Extending a lower bound as orbitals are added: three C–N σ bonds of trimethylamine with its N–C4 bond stretched to 2.80 Å

Trimethylamine (C₃H₉N, SMILES CN(C)C, with its heavy atoms numbered from the left), with its N–C4 bond stretched from 1.45 to 2.80 Å. Bond lengths in Å: C1–N, N–C3 1.45. We keep 6 electrons in 6 localized RHF/6-31G* orbitals, and freeze the other 28. Filled in the mean field: 1 = σ(C1–N), 2 = σ(N–C3), 3 = σ(N–C4). Empty: 4 = σ*(N–C4), 5 = σ*(C1–N), 6 = σ*(N–C3).

Let a_p and b_p remove an up and a down electron from orbital p, and E_pq = a_p†a_q + b_p†b_q. Then H = Σ h_pq E_pq + ½ Σ (pq|rs) (E_pq E_rs − δ_qr E_ps) is defined by these rounded integrals, with h_pq = h_qp and (pq|rs) = (qp|rs) = (rs|pq). Any others are set to zero. That can drop small repulsion integrals, apart from their mean field, which we add to h. With that and the rounding, this H is only a model of the active space. Energies are in millihartree.
h11 = −3249, h22 = −3249, h33 = −2149, h44 = −2069, h55 = −2118, h66 = −2118, h12 = −221, h13 = −31, h14 = −24, h15 = 419, h16 = −49, h23 = −31, h24 = −24, h25 = 49, h26 = −419, h34 = −679, h35 = 23, h36 = −23, h45 = 2, h46 = −2, h56 = 20
(11|11) = 768, (11|22) = 477, (11|33) = 371, (11|44) = 384, (11|55) = 675, (11|66) = 450, (22|22) = 768, (22|33) = 371, (22|44) = 384, (22|55) = 450, (22|66) = 675, (33|33) = 409, (33|44) = 424, (33|55) = 346, (33|66) = 346, (44|44) = 465, (44|55) = 363, (44|66) = 363, (55|55) = 655, (55|66) = 427, (66|66) = 655
(12|12) = 23, (13|13) = 24, (14|14) = 22, (15|15) = 167, (16|16) = 20, (23|23) = 24, (24|24) = 22, (25|25) = 20, (26|26) = 167, (34|34) = 183, (35|35) = 13, (36|36) = 13, (45|45) = 17, (46|46) = 17, (56|56) = 20
(11|12) = 27, (11|15) = −61, (11|25) = −32, (11|26) = 120, (11|34) = 173, (11|35) = −17, (11|46) = −20, (22|12) = 27, (22|15) = −120, (22|16) = 32, (22|26) = 61, (22|34) = 173, (22|36) = 17, (22|45) = 20, (33|13) = 15, (33|14) = 12, (33|15) = −73, (33|23) = 15, (33|24) = 12, (33|26) = 73, (33|34) = 32, (33|56) = 11, (44|12) = 11, (44|13) = 12, (44|15) = −89, (44|23) = 12, (44|26) = 89, (44|34) = 24, (44|56) = 14, (55|12) = 15, (55|15) = −26, (55|25) = −23, (55|26) = 116, (55|34) = 158, (55|35) = −15, (55|46) = −17, (66|12) = 15, (66|15) = −116, (66|16) = 23, (66|26) = 26, (66|34) = 158, (66|36) = 15, (66|45) = 17
(12|15) = −15, (12|16) = 17, (12|25) = −17, (12|26) = 15, (12|34) = 10, (12|56) = −15, (13|14) = 22, (13|15) = −12, (13|23) = 11, (13|24) = 11, (13|35) = −11, (13|45) = −16, (14|23) = 11, (14|24) = 11, (14|35) = −13, (14|45) = −17, (15|26) = −58, (15|34) = −63, (15|56) = −11, (16|25) = −13, (16|56) = −17, (23|24) = 22, (23|26) = 12, (23|36) = 11, (23|46) = 16, (24|36) = 13, (24|46) = 17, (25|56) = 17, (26|34) = 63, (26|56) = 11, (35|45) = 13, (36|46) = 13

We have numbered the empty orbitals roughly in order of falling occupation, from a preliminary diagonalization of the whole active space. We begin with orbitals 1 to 4, dropping every term of H that has another, and then bring back the others one at a time. H, E₀, the operators and the sums over orbitals always refer to the orbitals kept so far.

E₀ is the lowest energy of this finite-basis H for 6 electrons with total spin 0. ⟨H⟩ is linear in the moments γ_pq = ⟨E_pq⟩ and Γ(pq|rs) = ⟨E_pq E_rs⟩ − δ_qr γ_ps, the spin-free one- and two-electron reduced density matrices (RDMs). As H is real, we can take the state to be real, with γ_pq = γ_qp and Γ(pq|rs) = Γ(rs|pq) = Γ(qp|sr). Minimizing ⟨H⟩ over all values of the moments that meet a chosen set of necessary conditions is a semidefinite program, and gives a lower bound (the variational 2-RDM method, or bootstrap).

Our operators are the excitations E_pq, the triplet excitations M_pq = √6 b_p†a_q, the singlet pairs S_pq = b_q a_p + b_p a_q, the triplet pairs T_pq = √6 a_q a_p, the hole pairs S† and T†, and c_p = √2 a_p and c†. The square roots only clear fractions. Averaging a state over all directions of its spin leaves γ and Γ unchanged, so we always do so, for trial states too. Then γ and Γ determine the averages of our operators' products. Normal ordering gives
⟨E_pq†E_rs⟩ = δ_pr γ_qs + Γ(qp|rs)
⟨M_pq†M_rs⟩ = 3δ_pr γ_qs − Γ(qp|rs) − 2Γ(qs|rp)
⟨S_pq†S_rs⟩ = Γ(pr|qs) + Γ(ps|qr)
⟨T_pq†T_rs⟩ = Γ(pr|qs) − Γ(ps|qr)
For holes, add 2δ_pq w_rs + 2δ_rs w_pq − δ_ps w_rq − δ_rq w_ps to each Γ(pq|rs), where w = δ − γ.

The N-representability conditions that we impose are:
- Sum rules, two for the number of electrons and one for the total spin: Σ γ_pp = 6, Σ_r Γ(pq|rr) = 5γ_pq and Σ_r Γ(pr|rq) = −γ_pq.
- Box bounds: 0 ≤ γ_pp ≤ 2, 0 ≤ Γ(pp|qq) ≤ 4, and any other γ is within ±1 and Γ within ±2.
- ⟨A†A⟩ ≥ 0 for each single operator A above.
- The square O†O has ⟨O†O⟩ ≥ 0 for every real combination O of the operators in a chosen basis, so that their moment matrix ⟨A†B⟩ is positive semidefinite. It has a block for each type of operator, and the constant 1 counts as type E. Complete blocks give the P (S, T), Q (S†, T†) and G (E, M) conditions. With only two holes, as at the start, Q alone would already be exact.

This H is small enough to diagonalize, so we do that first. To make a trial state, we take the main kets of the exact lowest state, and optimize and round their amplitudes. This trial state, which we don't normalize, gives an upper bound. In its kets, pq creates the singlet pair a_p†b_q† + a_q†b_p†, and pp creates a_p†b_p†.
ψ = 20|11 22 33⟩ − 9|11 22 44⟩
Its energy is U ≈ −10696.730, and its correlation energy, counted from its first ket, is 82. The orbitals hold 2.00, 2.00, 1.66 and 0.34 electrons. By the gap we mean U minus the lower bound, and by a gain or loss a rise or fall of the lower bound. We also solve with complete blocks beforehand, and use that bound and E₀ to judge our progress and decide when to stop.

We start with an empty basis. The bound is then −13831.

At each step we look for single operators or small groups that would rule out the current minimizer, and shortlist them, mainly by cheap estimates that use ψ. We try each candidate by solving again, and keep the one that raises the bound most per operator. Those that we show or work through are picked afterwards: the winner, and a sample that favours large gains and violations. Choices are made before rounding, and ties or very near ties are broken arbitrarily. Gains, losses and computed bounds follow from the rounded gaps, so a very small gain or loss shows as zero. Moments, matrix entries, weights and other diagnostics are each rounded from unrounded values, so they can disagree in the last digits, or show as zero when small. Numbers are computed in floating point unless they are called proved. Proved bounds are rounded outwards, and the windows between them come from the printed numbers, as do percentages. By the minimizer we mean the optimal moments, taken near their analytic centre if they aren't unique.

The dual solution is a certificate: it writes ⟨H⟩ as the bound plus nonnegative terms, such as weighted squares. A term's slack is its value in ψ, so the slacks add up to the gap and show where the bound, or ψ, falls short. In a tight certificate, an operator's square can therefore have a large weight only if the operator nearly annihilates ψ. A certificate's split into squares isn't unique, so squares that we quote in different places can come from different splits.

Step 1. The gap is 3134. We try 22 candidates, and show 14.
Terms with most slack, taking at most one from each block: 304(1 − γ12) has 304; 126(2 − Γ(34|44)) has 252.
(a) The minimizer has Γ(13|41) = −2 (0.00 in ψ; coefficient 44 in ⟨H⟩, counting every term with this moment), Γ(11|34) = −2 (0.00 in ψ; coefficient 346 in ⟨H⟩), γ11 = 2, γ44 = 0, Γ(11|11) = 2, Γ(33|44) = 0 and Γ(34|43) = 0. For O = M11 − M34,
⟨O†O⟩ = [3γ11 − 3Γ(11|11)] + [3γ44 − 2Γ(33|44) − Γ(34|43)] + 2[Γ(11|34) + 2Γ(13|41)] = 0.00 + 0.00 − 12.00 = −12.00, against 1.0 in ψ.
Adding M11 and M34 would constrain Γ(13|41) and Γ(11|34), whose box-bound terms have slack 250 + 181 = 431. They gain 651.
(b) The minimizer has Γ(11|33) = 4, Γ(11|44) = 0, Γ(13|31) = −2 and Γ(14|41) = 0. For O = S14 + 0.8 S13,
⟨O†O⟩ = [Γ(11|44) + Γ(14|41)] + 0.64[Γ(11|33) + Γ(13|31)] + 1.6[Γ(11|34) + Γ(13|41)] = 0.00 + 1.28 − 6.40 = −5.12, against 1.4 in ψ.
Adding S13 and S14 would constrain Γ(13|41) and Γ(11|34), whose box-bound terms have slack 250 + 181 = 431. They gain 403.
(c) The minimizer has Γ(23|33) = −2 (0.00 in ψ; coefficient 30 in ⟨H⟩) and Γ(33|34) = 2 (0.00 in ψ; coefficient 64 in ⟨H⟩). For A = M32, B = M34 and C = M33,
⟨A†A⟩ = 3γ22 − 2Γ(22|33) − Γ(23|32) = 0
⟨A†B⟩ = 3γ24 − Γ(23|34) − 2Γ(24|33) = 8, ⟨B†B⟩ = 3γ44 − 2Γ(33|44) − Γ(34|43) = 0
⟨A†C⟩ = 3γ23 − 3Γ(23|33) = 6, ⟨B†C⟩ = 3γ34 − 3Γ(33|34) = −6, ⟨C†C⟩ = 3γ33 − 3Γ(33|33) = 0
So O = A − B − 0.9C has ⟨O†O⟩ = −38, against 2.0 in ψ.
Adding M32, M33 and M34 would constrain Γ(33|34), Γ(23|33), Γ(24|33) and Γ(23|34), whose box-bound terms have slack 220 + 35 + 32 + 16 = 303. They gain 748.
Gains from other candidates: E13 and E14 → 521; E23 and E24 → 521; M11 and M43 → 566; M14 and M23 → 60; M22 and M34 → 651; M22 and M43 → 566; M31, M33 and M34 → 748; M32 and M42 → 259; S23 and S24 → 403; S23† and S24† → 560; c1† and c2† → 304.
We keep M11 and M34.

In tables, O combines the new operators, and perhaps some already in the basis, so that its square has a negative average at the minimizer.

Step 2. The gap is 2483. We try 22 candidates, and show 6.
The off-diagonal moments that lower the minimizer's energy most, relative to ψ, are Γ(11|34) = −2 (0.00 in ψ; coefficient 346 in ⟨H⟩), Γ(22|34) = −2 (0.00 in ψ; coefficient 346 in ⟨H⟩), γ12 = 1 (0.00 in ψ; coefficient −442 in ⟨H⟩) and Γ(34|34) = −2 (−0.75 in ψ; coefficient 183 in ⟨H⟩).
add | O | ⟨O†O⟩ | in ψ | gain
E23, E24 | E23 + E24 | −5.0 | 0 | 392
M22 | M22 − M34 | −12 | 1.0 | 653
M22, M31, M32 | M34 − 0.8 M22 − 0.8 M32 − 0.6 M31 | −42 | 2.0 | 850
M32 | M32 − M34 | −16 | 2.0 | 53
M42 | M11 − 0.3 M42 | −0.66 | 0.45 | 8
S23†, S24† | S23† + S24† | −7.0 | 0 | 467
We keep M22, which flips the spin in σ(N–C3). The new certificate has M22 in the square of M22 + 0.94 M11 − 0.55 M34, with weight 99, and its cross terms with M22 supply 109 of the coefficient 346 of Γ(22|34) in ⟨H⟩.

Steps 3 to 13, showing only what we keep:
step | gap | add | O | ⟨O†O⟩ | in ψ | gain
3 | 1830 | M43 | M34 − 0.6 M43 | −5.0 | 0.11 | 284
4 | 1546 | c1†, c2† | c1† + c2† | −2.0 | 0 | 304
5 | 1242 | M12 | M11 − M12 | −12 | 0 | 155
6 | 1087 | M13, M31, M32 | M13 − 0.8 M31 − 0.8 M32 | −20 | 1.3 | 356
7 | 731 | M24 | M24 − 0.7 M31 − 0.7 M32 | −16 | 1.0 | 170
8 | 561 | M14 | M14 − 0.8 M31 | −7.9 | 0.65 | 151
9 | 410 | M23 | M23 − 0.8 M32 | −8.1 | 0.65 | 146
10 | 263.9 | M42 | M24 − 0.7 M42 | −6.0 | 2.4 | 109.6
11 | 154.3 | M33 | M33 − 0.9 M34 | −10 | 0.8 | 57.5
12 | 96.8 | M21 | M12 − M21 | −12 | 0 | 50.2
13 | 46.6 | M41 | M14 − 0.7 M41 | −6.0 | 2.4 | 43.7

With 17 operators added, the gap is 2.913. We stop here to keep the program small. We try removing each operator in turn, and drop c1† and c2†, which add little. The gap is then 2.913.

The sum-of-squares certificate for the conditions that we chose, rounded to rational numbers and verified in exact arithmetic, proves E₀ ≥ −10699.643.

With the trial state, we have proved −10699.643 ≤ E₀ ≤ −10696.729, a window of 2.914, or 3.6% of ψ's correlation energy. Our earlier diagonalization gave E₀ ≈ −10696.984, so the lower bound is off by 2.659 and the upper by 0.255.

Now bring back orbital 5, σ*(C1–N). That can lower E₀, so the last lower bound need not hold.

As before, we first diagonalize H, solve with complete blocks, and make a trial state:
ψ = 100|11 22 33⟩ − 44|11 22 44⟩ − 8|22 33 55⟩ + 4|22 44 55⟩ + 2|11 22 45⟩ − 2|13 22 45⟩ − |12 33 55⟩ + |15 22 34⟩
Its energy is U ≈ −10714.632, and its correlation energy, counted from its first ket, is 100. The orbitals hold 1.98, 2.00, 1.67, 0.33 and 0.02 electrons.

With the basis that we have, the bound is −14177.

No operator in the basis acts on the new orbital yet. So for as long as box bounds account for over 30% of the gap, we try whole classes of operators that do, and keep the class that gains most per operator if it closes at least a fifth of the gap. The gap is 3462.
Off the diagonal, the energy is lowered most by Γ(34|55) = −2 (0.00 in ψ; coefficient 316 in ⟨H⟩), Γ(15|22) = 2 (0.00 in ψ; coefficient −240 in ⟨H⟩), Γ(15|44) = 2 (0.00 in ψ; coefficient −178 in ⟨H⟩) and γ15 = −0.40 (0.00 in ψ; coefficient 838 in ⟨H⟩).
add | gain
E15, E25, E35, E45 | 434
E15, E25, E35, E45, E51, E52, E53, E54, E55 | 1170
E51, E52, E53, E54 | 146
M15, M25, M35, M45 | 2471
M15, M25, M35, M45, M51, M52, M53, M54, M55 | 3373
M51, M52, M53, M54 | 1687
S15, S25, S35, S45, S55 | 1058
S15†, S25†, S35†, S45†, S55† | 779
T15, T25, T35, T45 | 102
T15†, T25†, T35†, T45† | 96
We keep M15, M25, M35 and M45.

The gap is 991.
Off the diagonal, the energy is lowered most by Γ(15|22) = 1.82 (0.00 in ψ; coefficient −240 in ⟨H⟩), Γ(15|15) = −2 (−0.16 in ψ; coefficient 167 in ⟨H⟩), Γ(15|33) = 2 (0.00 in ψ; coefficient −146 in ⟨H⟩) and Γ(15|44) = 1.44 (0.00 in ψ; coefficient −178 in ⟨H⟩).
add | gain
E15, E25, E35, E45 | 103
E15, E25, E35, E45, E51, E52, E53, E54, E55 | 758
E51, E52, E53, E54 | 29
M51, M52, M53, M54 | 669
M51, M52, M53, M54, M55 | 902
S15, S25, S35, S45, S55 | 400
S15†, S25†, S35†, S45†, S55† | 353
T15, T25, T35, T45 | 81
T15†, T25†, T35†, T45† | 97
We keep M51, M52, M53, M54 and M55.

Step 1. The gap is 89.1. We try 22 candidates, and show 10.
Terms with most slack: the square of M15 − 0.53 M55 − 0.38 M11 − 0.24 M43 + … with weight 107 has 33.
(a) The minimizer has Γ(14|35) = −0.90 (0.02 in ψ; coefficient −26 in ⟨H⟩), γ11 = 1.81, γ55 = 0.19, Γ(14|41) = −0.41 and Γ(35|53) = −0.01. For O = E35 + 0.5 E41,
⟨O†O⟩ = [γ55 + Γ(35|53)] + 0.25[γ11 + Γ(14|41)] + Γ(14|35) = 0.18 + 0.35 − 0.90 = −0.37, against 0.44 in ψ.
Adding E35 and E41 gains 7.0.
(b) The minimizer has Γ(15|34) = 0.89 (0.07 in ψ; coefficient −126 in ⟨H⟩), Γ(15|43) = 0.46 (−0.03 in ψ; coefficient −126 in ⟨H⟩), γ33 = 1.48, γ44 = 0.58, Γ(15|51) = −0.03, Γ(34|34) = −0.81 and Γ(34|43) = −0.08. For O = E15 − 0.8 E34 − 0.7 E43,
⟨O†O⟩ = [γ55 + Γ(15|51)] + 0.64[γ44 + Γ(34|43)] + 0.49[γ33 + Γ(34|43)] − 1.6Γ(15|43) − 1.4Γ(15|34) + 1.12Γ(34|34) = 0.16 + 0.32 + 0.69 − 0.74 − 1.25 − 0.91 = −1.73, against 0.18 in ψ.
Adding E15, E34 and E43 gains 51.7.
(c) The minimizer has γ44 = 0.58 (0.33 in ψ) and Γ(13|45) = −0.58 (0.04 in ψ; coefficient −32 in ⟨H⟩). For A = T14† and B = T35†,
⟨A†A⟩ = 6 − 3γ11 − 3γ44 + Γ(11|44) − Γ(14|41) = 0.17
⟨A†B⟩ = Γ(13|45) − Γ(15|43) = −1.04, ⟨B†B⟩ = 6 − 3γ33 − 3γ55 + Γ(33|55) − Γ(35|53) = 1.16
So O = A + 0.6B has ⟨O†O⟩ = −0.66, against 0.48 in ψ.
Adding T14† and T35† gains 8.4.
Gains from other candidates: E15, E34 and E51 → 33.1; S11†, S33† and S44† → 3.6; S11† and S34† → 3.7; S15† and S34† → 7.9; S22† and S34† → 4.0; T13 and T45 → 4.8; T14 and T35 → 6.8.
We keep E15, E34 and E43. To see why E34 and E43 go together, note that E34|11 22 44⟩ = E43|11 22 33⟩. These kets have amplitudes −44 and 100 in ψ, so they cancel in E34 + 0.44 E43. Its square averages to 0.0039 in ψ, against 0.33 for E34 alone. The new certificate has E43 in the square of E34 − 0.65 E15 + 0.54 E43, with weight 99, and its cross terms with E43 supply −71 of the coefficient −126 of Γ(15|34) in ⟨H⟩.

Step 2. The gap is 37.4. We try 29 candidates, and show 10.
Slack in each block or other part of the certificate, leaving out any that rounds to zero: box bounds 0.1, single operators 1.2, E 2.4, M 33.7.
Terms with most slack: the square of M15 − 0.2 M51 − 0.2 M55 + 0.13 M12 + … with weight 131 has 13.
(a) The minimizer has Γ(15|34) = 0.20 (0.07 in ψ; coefficient −126 in ⟨H⟩) and Γ(15|15) = −0.40 (−0.16 in ψ; coefficient 167 in ⟨H⟩). For A = E15, B = E34, C = E43 and D = E51,
⟨A†A⟩ = γ55 + Γ(15|51) = 0.09
⟨A†B⟩ = Γ(15|43) = −0.050, ⟨B†B⟩ = γ44 + Γ(34|43) = 0.36
⟨A†C⟩ = Γ(15|34) = 0.20, ⟨B†C⟩ = Γ(34|34) = −0.73, ⟨C†C⟩ = γ33 + Γ(34|43) = 1.60
⟨A†D⟩ = Γ(15|15) = −0.40, ⟨B†D⟩ = Γ(15|34) = 0.20, ⟨C†D⟩ = Γ(15|43) = −0.05, ⟨D†D⟩ = γ11 + Γ(15|51) = 1.91
So O = A − 0.8B − 0.5C + 0.3D has ⟨O†O⟩ = −0.13, against 0.10 in ψ.
Adding E51 gains 6.9.
(b) The minimizer has Γ(23|24) = −0.07 (0.00 in ψ; coefficient 44 in ⟨H⟩) and Γ(22|22) = 1.93 (2.00 in ψ). For A = S22† and B = S34†,
⟨A†A⟩ = 4 − 4γ22 + 2Γ(22|22) = 0
⟨A†B⟩ = 2Γ(23|24) = −0.15, ⟨B†B⟩ = 2 − γ33 − γ44 + Γ(33|44) + Γ(34|43) = 0
So O = A + B has ⟨O†O⟩ = −0.30, against 0.003 in ψ.
Adding S22† and S34† gains 2.7.
Gains from other candidates: the constant → 0.9; E12 → 0.5; E21 → 0.3; E22 → 1.2; E33 → 0.7; S11, S34 and S55 → 4.0; S11†, S33† and S44† → 3.3; S22†, S33† and S44† → 3.6.
We keep E51, which moves an electron from σ(C1–N) to σ*(C1–N).

Step 3. The gap is 30.5. We try 28 candidates, and show 7.
add | O | ⟨O†O⟩ | in ψ | gain
E11, E33, E44, E55 | E55 + 0.9 E11 − 0.9 E33 − 0.9 E44 | −0.27 | 0.003 | 11.0
E24 | E34 − 0.8 E24 + 0.5 E43 | −0.013 | 0.010 | 0.4
E33 | E34 + 0.5 E43 + 0.1 E33 | −0.011 | 0.043 | 0.8
S11, S34, S55 | S55 + 0.6 S34 + 0.2 S11 | −0.17 | 0.057 | 3.4
S11†, S22†, S33†, S44† | S33† + 0.8 S22† + 0.6 S11† + 0.5 S44† | −0.69 | 0.024 | 5.6
S22†, S33†, S44† | S22† + S33† + 0.5 S44† | −0.54 | 0.015 | 4.1
S22†, S34† | S22† + S34† | −0.27 | 0.003 | 2.4
We keep E11, E33, E44 and E55. The sum E11 + E55 counts the electrons in σ(C1–N) and σ*(C1–N) together, and that number fluctuates much less than its parts: its variance is 0.00083 in ψ, against 0.029 for E11 alone. The new certificate has E11 in the square of E44 − E11 − 0.97 E55 − 0.57 E34 − 0.3 E43 + …, with weight 60, and its cross terms with E11 supply 104 of the coefficient 346 of Γ(11|34) in ⟨H⟩.

Steps 4 to 7, showing only what we keep:
step | gap | add | O | ⟨O†O⟩ | in ψ | gain
4 | 19.50 | 1 | E34 − 0.8 E11 − 0.7 E55 + 0.5 E43 + 1.6 | −0.068 | 0.011 | 3.40
5 | 16.10 | E31, E45 | E45 − 0.3 E31 | −0.027 | 0.020 | 2.23
6 | 13.87 | E13, E54 | E13 − 0.9 E45 + 0.3 E31 − 0.3 E54 | −0.089 | 0.038 | 1.84
7 | 12.03 | E14, E35, E41 | E14 − 0.9 E35 + 0.2 E31 + 0.1 E41 | −0.028 | 0.032 | 1.77

With 25 operators added, the gap is 10.26. We stop here to keep the program small. We try removing each operator in turn, but drop none.

The sum-of-squares certificate for the conditions that we chose, rounded to rational numbers and verified in exact arithmetic, proves E₀ ≥ −10724.90.

With the trial state, we have proved −10724.90 ≤ E₀ ≤ −10714.63, a window of 10.27, or 10% of ψ's correlation energy. Our earlier diagonalization gave E₀ ≈ −10715.49, so the lower bound is off by 9.41 and the upper by 0.86.

Now bring back orbital 6, σ*(N–C3).

As before, we first diagonalize H, solve with complete blocks, and make a trial state:
ψ = 500|11 22 33⟩ − 219|11 22 44⟩ − 41|11 33 66⟩ − 41|22 33 55⟩ + 19|11 44 66⟩ + 19|22 44 55⟩ + 12|11 23 46⟩ − 12|13 22 45⟩ + 10|11 22 45⟩ − 10|11 22 46⟩ + 7|15 26 33⟩ − 5|12 33 56⟩ − 4|11 33 55⟩ − 4|15 26 44⟩ − 4|22 33 66⟩ + 4|33 55 66⟩ − 3|11 26 34⟩ + 3|11 26 44⟩ − 3|12 33 55⟩ − 3|12 33 66⟩ + 3|15 22 34⟩ − 3|15 22 44⟩ + 2|12 44 56⟩ + |13 45 66⟩ − |23 46 55⟩
Its energy is U ≈ −10736.415, and its correlation energy, counted from its first ket, is 121. The orbitals hold 1.98, 1.98, 1.67, 0.33, 0.02 and 0.02 electrons.

With the basis that we have, the bound is −15043.

The gap is 4307.
Terms with most slack: 167(2 + Γ(26|26)) has 307; 146(2 − Γ(26|66)) has 291.
Off the diagonal, the energy is lowered most by Γ(11|26) = −2 (−0.01 in ψ; coefficient 240 in ⟨H⟩), Γ(26|55) = −2 (0.00 in ψ; coefficient 232 in ⟨H⟩), Γ(26|44) = −2 (−0.01 in ψ; coefficient 178 in ⟨H⟩) and Γ(26|26) = −2 (−0.16 in ψ; coefficient 167 in ⟨H⟩).
add | gain
E16, E26, E36, E46, E56 | 2482
E16, E26, E36, E46, E56, E61, E62, E63, E64, E65, E66 | 3405
E61, E62, E63, E64, E65 | 2129
M16, M26, M36, M46, M56 | 2913
M16, M26, M36, M46, M56, M61, M62, M63, M64, M65, M66 | 4151
M61, M62, M63, M64, M65 | 2477
S16, S26, S36, S46, S56, S66 | 555
S16†, S26†, S36†, S46†, S56†, S66† | 472
T16, T26, T36, T46, T56 | 123
T16†, T26†, T36†, T46†, T56† | 104
We keep M16, M26, M36, M46 and M56.

The gap is 1394.
Off the diagonal, the energy is lowered most by Γ(11|26) = −1.59 (−0.01 in ψ; coefficient 240 in ⟨H⟩), Γ(26|55) = −1.46 (0.00 in ψ; coefficient 232 in ⟨H⟩), Γ(26|26) = −2 (−0.16 in ψ; coefficient 167 in ⟨H⟩) and Γ(26|33) = −1.24 (0.00 in ψ; coefficient 146 in ⟨H⟩).
add | gain
E16, E26, E36, E46, E56 | 737
E16, E26, E36, E46, E56, E61, E62, E63, E64, E65, E66 | 1342
E61, E62, E63, E64, E65 | 600
M61, M62, M63, M64, M65 | 1086
M61, M62, M63, M64, M65, M66 | 1238
S16, S26, S36, S46, S56, S66 | 510
S16†, S26†, S36†, S46†, S56†, S66† | 461
T16, T26, T36, T46, T56 | 101
T16†, T26†, T36†, T46†, T56† | 106
We keep M61, M62, M63, M64 and M65.

The gap is 308.
Terms with most slack: the square of M26 − 0.59 M24 − 0.48 M23 − 0.33 M36 + … with weight 65 has 52; 22(2 + Γ(26|65)) has 43; 13(2 − Γ(16|62)) has 27.
Off the diagonal, the energy is lowered most by Γ(26|34) = −0.91 (−0.06 in ψ; coefficient 126 in ⟨H⟩), Γ(15|26) = 0.85 (0.08 in ψ; coefficient −116 in ⟨H⟩), Γ(26|43) = −0.40 (0.03 in ψ; coefficient 126 in ⟨H⟩) and γ34 = 0.04 (0.00 in ψ; coefficient −1358 in ⟨H⟩).
add | gain
E16, E26, E36, E46, E56 | 253
E16, E26, E36, E46, E56, E61, E62, E63, E64, E65, E66 | 277
E61, E62, E63, E64, E65 | 167
M66 | 152
S16, S26, S36, S46, S56, S66 | 141
S16†, S26†, S36†, S46†, S56†, S66† | 116
T16, T26, T36, T46, T56 | 120
T16†, T26†, T36†, T46†, T56† | 101
We keep M66, which flips the spin in σ*(N–C3).

Steps 1 to 4, showing only what we keep:
step | gap | add | O | ⟨O†O⟩ | in ψ | gain
1 | 155.6 | E26 | E26 + 0.7 E34 + 0.7 E43 | −1.5 | 0.24 | 103.4
2 | 52.2 | E62 | E15 − 0.9 E26 − 0.3 E62 + 0.2 E51 | −0.12 | 0.093 | 19.4
3 | 32.8 | E23, E46, E64 | E23 + 0.6 E46 + 0.3 E64 | −0.077 | 0.025 | 4.3
4 | 28.50 | E12, E56 | E12 − E56 | −0.071 | 0.010 | 2.86

Step 5. The gap is 25.64. We try 19 candidates, and show 9.
Terms with most slack: the square of M24 + 0.63 M14 + 0.53 M23 + 0.51 M13 + … with weight 27 has 5; the square of E15 − 0.88 E26 + 0.68 E45 + 0.61 + … with weight 78 has 1.6.
(a) The minimizer has Γ(12|56) = 0.024 (0.001 in ψ; coefficient −30 in ⟨H⟩), Γ(16|52) = −0.022 (0.000 in ψ; coefficient −26 in ⟨H⟩), Γ(11|55) = 0.00, Γ(15|51) = 0.00, Γ(22|66) = 0.00 and Γ(26|62) = 0.00. For O = T15 − T26,
⟨O†O⟩ = [Γ(11|55) − Γ(15|51)] + [Γ(22|66) − Γ(26|62)] − 2[Γ(12|56) − Γ(16|52)] = 0.000 + 0.000 − 0.092 = −0.092, against 0.010 in ψ.
Adding T15 and T26 gains 0.37.
(b) The minimizer has Γ(24|24) = −0.12 (0.00 in ψ; coefficient 22 in ⟨H⟩), Γ(23|23) = −0.058 (0.00 in ψ; coefficient 24 in ⟨H⟩), γ22 = 1.962, γ33 = 1.638, γ44 = 0.37, Γ(22|22) = 1.96, Γ(33|33) = 1.64, Γ(34|34) = −0.76 and Γ(44|44) = 0.36. For O = S22† + S33† + 0.5 S44†,
⟨O†O⟩ = [4 − 4γ22 + 2Γ(22|22)] + [4 − 4γ33 + 2Γ(33|33)] + 0.25[4 − 4γ44 + 2Γ(44|44)] + 4Γ(23|23) + 2Γ(24|24) + 2Γ(34|34) = 0.07 + 0.73 + 0.81 − 0.23 − 0.24 − 1.52 = −0.38, against 0.046 in ψ.
Adding S22†, S33† and S44† gains 1.37.
(c) The minimizer has Γ(56|65) = −0.015 (0.000 in ψ; coefficient 20 in ⟨H⟩), γ11 = 1.966, γ66 = 0.034, Γ(12|12) = −0.003, Γ(12|21) = −1.939 and Γ(12|65) = 0.020. For O = E56 − 0.7 E12 − 0.7 E21,
⟨O†O⟩ = [γ66 + Γ(56|65)] + 0.49[γ22 + Γ(12|21)] + 0.49[γ11 + Γ(12|21)] − 1.4Γ(12|65) − 1.4Γ(12|56) + 0.98Γ(12|12) = 0.019 + 0.011 + 0.013 − 0.028 − 0.034 − 0.003 = −0.022, against 0.019 in ψ.
Adding E21 gains 1.11.
Gains from other candidates: E24 → 0.51; E25 → 0.14; E32 → 1.31; E36 → 0.45; E53 → 0.44; S22† and S34† → 0.68.
We keep E32, which moves an electron from σ(N–C3) to σ(N–C4). Note that E46|11 23 46⟩ = 2 E32|11 22 44⟩ and E46|11 26 34⟩ = −E32|11 22 44⟩. In ψ, |11 23 46⟩, |11 26 34⟩ and |11 22 44⟩ have amplitudes 12, −3 and −219, so they cancel in E46 + 0.12 E32. Its square averages to 0.012 in ψ, against 0.019 for E46 alone.

Step 6. The gap is 24.33. We try 18 candidates, and show 9.
(a) The minimizer has Γ(12|56) = 0.024 (0.001 in ψ; coefficient −30 in ⟨H⟩), Γ(56|65) = −0.015 (0.000 in ψ; coefficient 20 in ⟨H⟩), γ11 = 1.966, γ22 = 1.964, γ66 = 0.034, Γ(12|12) = −0.002, Γ(12|21) = −1.941 and Γ(12|65) = 0.020. For O = E56 − 0.7 E21 − 0.6 E12,
⟨O†O⟩ = [γ66 + Γ(56|65)] + 0.49[γ11 + Γ(12|21)] + 0.36[γ22 + Γ(12|21)] − 1.4Γ(12|56) − 1.2Γ(12|65) + 0.84Γ(12|12) = 0.019 + 0.012 + 0.008 − 0.034 − 0.024 − 0.002 = −0.021, against 0.019 in ψ.
Adding E21 gains 1.00.
(b) The minimizer has Γ(16|52) = −0.021 (0.000 in ψ; coefficient −26 in ⟨H⟩), Γ(11|55) = 0.002, Γ(15|51) = 0.002, Γ(22|66) = 0.00 and Γ(26|62) = 0.00. For O = T15 − 0.9 T26,
⟨O†O⟩ = [Γ(11|55) − Γ(15|51)] + 0.81[Γ(22|66) − Γ(26|62)] − 1.8[Γ(12|56) − Γ(16|52)] = 0.000 + 0.000 − 0.081 = −0.081, against 0.0092 in ψ.
Adding T15 and T26 gains 0.33.
(c) The minimizer has Γ(23|24) = −0.048 (0.00 in ψ; coefficient 44 in ⟨H⟩), γ33 = 1.645, γ44 = 0.362, Γ(22|22) = 1.96, Γ(33|44) = 0.013 and Γ(34|43) = −0.006. For O = S34† + 0.7 S22†,
⟨O†O⟩ = [2 − γ33 − γ44 + Γ(33|44) + Γ(34|43)] + 0.49[4 − 4γ22 + 2Γ(22|22)] + 2.8Γ(23|24) = 0.000 + 0.031 − 0.134 = −0.103, against 0.019 in ψ.
Adding S22† and S34† gains 0.70.
Gains from other candidates: E24 → 0.52; E25 → 0.10; E36 → 0.34; E53 → 0.40; E65 → 0.38; E66 → 0.34.
We keep E21, which moves an electron from σ(C1–N) to σ(N–C3). Since E21 puts an electron into the nearly full σ(N–C3), it nearly annihilates ψ, and its square averages to only 0.019 there. The new certificate has E21 in the square of E11 + E55 + 0.28 E21 − 2.34 + …, with weight 153, and its cross terms with E21 supply −202 of the coefficient −442 of γ12 in ⟨H⟩.

Step 7. The gap is 23.33. We try 17 candidates, and show 8.
Slack by part: E 6.1, M 17.2.
Off the diagonal, the energy is lowered most by Γ(22|34) = −0.04 (0.00 in ψ; coefficient 346 in ⟨H⟩), Γ(26|26) = −0.23 (−0.16 in ψ; coefficient 167 in ⟨H⟩), Γ(15|15) = −0.22 (−0.16 in ψ; coefficient 167 in ⟨H⟩) and Γ(11|34) = −0.028 (−0.001 in ψ; coefficient 346 in ⟨H⟩).
add | O | ⟨O†O⟩ | in ψ | gain
E16 | E16 + 0.9 E23 − 0.6 E34 − 0.3 E43 + 0.2 E64 | −0.016 | 0.016 | 0.22
E22 | E56 − 0.9 E12 − 0.2 E21 − 0.16 E22 − 0.05 E54 + 0.31 | −0.00075 | 0.010 | 0.23
E24 | E24 + E46 + 0.5 E13 + 0.3 E32 − 0.1 E44 | −0.017 | 0.028 | 0.56
E24, E36, E42 | E24 + 0.7 E36 + 0.6 E46 + 0.3 E32 + 0.1 E42 | −0.040 | 0.035 | 2.41
E36 | E46 + 0.6 E23 + 0.5 E36 + 0.2 E32 + 0.2 E64 − 0.1 E44 | −0.0041 | 0.022 | 0.21
E53 | E35 − 0.8 E14 − 0.1 E31 + 0.1 E53 − 0.07 E41 | −0.0058 | 0.024 | 0.37
E66 | E34 + 0.9 E12 − 0.9 E56 + 0.6 E21 + 0.47 E43 − 0.4 E66 | −0.0049 | 0.029 | 0.23
S22†, S34† | S34† + 0.7 S22† | −0.10 | 0.019 | 0.71
We keep E24, E36 and E42.

Step 8. The gap is 20.92. We try 33 candidates, and show 6.
Gains from some candidates: E53 → 0.37; E63 → 0.40; S15 and S26 → 0.35; S33, S44 and S55 → 0.24; S33, S44 and S66 → 0.19; S15† and S26† → 0.36.
A larger group can help where its members can't. So when progress is slow, we may also add many of a block's operators at once, and repeatedly drop those that the certificate needs least. Of the groups along the way that are small enough for one step (never over 14) and keep over 15% of the gain that the pruning starts with, we take the one that gains most per operator. Blocks that are hardly violated or lack fewer than four operators are left out. A dash means that the operators added gain too little to be worth pruning, or that pruning left no such group.
block | lowest eigenvalue if complete | missing operators | gain from all | group left by pruning | its gain | per operator
E | −0.033 | 9 | 2.19 | E16, E22, E25, E52, E53, E61, E63, E65, E66 | 2.19 | 0.24
S | −0.30 | 21 | 7.38 | S11, S15, S22, S26, S33, S34, S44, S55, S66 | 6.51 | 0.72
S† | −0.28 | 21 | 10.01 | S11†, S12†, S22†, S33†, S34†, S44†, S55†, S66† | 8.74 | 1.09
T | −0.0074 | 15 | 0.13 | – | – | –
T† | −0.013 | 15 | 0.13 | – | – | –
We keep S11†, S12†, S22†, S33†, S34†, S44†, S55† and S66†.

With 31 operators added, the gap is 12.18. We stop here to keep the program small. We try removing each operator in turn, and drop E42, M23, M31, M32, M45 and M46, which add little. The gap is then 12.88.

The sum-of-squares certificate for the conditions that we chose, rounded to rational numbers and verified in exact arithmetic, proves E₀ ≥ −10749.30. These are some of its main squares:
weight | operator | slack
495 | E55 + 0.95 E11 + 0.49 E44 − 2.88 + … | 0.6
391 | E15 − 0.2 E26 − 0.15 E34 − 0.11 E43 + … | 0.7
346 | E26 + 0.14 E34 + 0.1 E43 + 0.1 E62 + … | 0.5
182 | E44 + 0.99 E33 − 0.5 E34 − 1.94 + … | 0.4
18 | S33† + 0.46 S44† + 0.37 S12† + 0.14 S34† + … | 0.4
The sum E11 + E55 counts the electrons in σ(C1–N) and σ*(C1–N) together, and that number fluctuates much less than its parts: its variance is 0.0012 in ψ, against 0.032 for E55 alone.

With the trial state, we have proved −10749.30 ≤ E₀ ≤ −10736.41, a window of 12.89, or 11% of ψ's correlation energy. Our earlier diagonalization gave E₀ ≈ −10737.25, so the lower bound is off by 12.05 and the upper by 0.84.

Here is a summary, with the gaps that complete blocks would leave, alone and with the T1 and T2 conditions (⟨O†O + OO†⟩ ≥ 0 for every cubic O):
orbitals | operators kept | gap | with P, Q and G | with T1 and T2 too
4 | 15 | 2.913 | 0.254 | 0.254
5 | 40 | 10.26 | 2.920 | 0.879
6 | 65 | 12.88 | 6.09 | 0.946